Matching powers in a factorization for a linear rotor in an axial field

A linear rotor has H = L² + V with V = 2 cos θ − (37/4) cos²θ + 6 cos³θ − (9/4) cos⁴θ, in units of its rotational constant. E₀ is its lowest energy with L_z = 1. Choose the factorization so as to cancel as much of V as possible. Does it give E₀ exactly?

Bounds are rounded outwards (lower ones down, upper ones up). Percentages come from the rounded numbers as printed.

Writing ψ = f(θ) sin θ e^(iϕ) turns H into −∇² + V on f, where ∇²f = f″ + 3f′ cot θ, with weight sin³θ, and V gains the constant 2. With c = cos θ ∈ [−1, 1] and the constant 2 included, V = −9c⁴/4 + 6c³ − 37c²/4 + 2c + 2.

For real W(θ), integrating ‖f′ + Wf‖² by parts gives H = A†A + U, with A = d/dθ + W and U = V + div W − W², where div W = W′ + 3W cot θ. As A†A ≥ 0, E₀ ≥ inf U, and a number lies under U if the difference can be written with no negative term. Take W = (ac + b) sin θ, and cancel the coefficients in U of
  c⁴: a² − 9/4 = 0, take a = 3/2
  c³: 2ab + 6 = 3b + 6 = 0, so b = −2

With W = (3c/2 − 2) sin θ,
  div W = 15c²/2 − 8c − 3/2 and W² = −9c⁴/4 + 6c³ − 7c²/4 − 6c + 4
  U = −7/2
is constant. A annihilates χ = exp(−∫W), and χ is smooth and bounded. So E₀ = −7/2 exactly.

For comparison: take f = 1 − 3c + 3c², so that f′ = (3 − 6c) sin θ. Averaging over the normalized measure, ⟨cⁿ⁺²⟩/⟨cⁿ⟩ = (n + 1)/(n + 5) and odd moments vanish, so ⟨c²⟩ = 1/5, ⟨c⁴⟩ = 3/35, ⟨c⁶⟩ = 1/21 and ⟨c⁸⟩ = 1/33. Then
  norm = ⟨9c⁴ − 18c³ + 15c² − 6c + 1⟩ = 27/35 + 3 + 1 = 167/35
  kinetic = ⟨−36c⁴ + 36c³ + 27c² − 36c + 9⟩ = −108/35 + 27/5 + 9 = 396/35
  potential = ⟨−81c⁸/4 + 189c⁷/2 − 225c⁶ + 288c⁵ − 195c⁴ + 111c³/2 + 35c²/4 − 10c + 2⟩ = −27/44 − 75/7 − 117/7 + 7/4 + 2 = −3741/154
and E₀ ≤ (396/35 − 3741/154)/(167/35) = −9993/3674 < −2.71. That is too high by 4.9% of the height above the bottom of the well (16.0).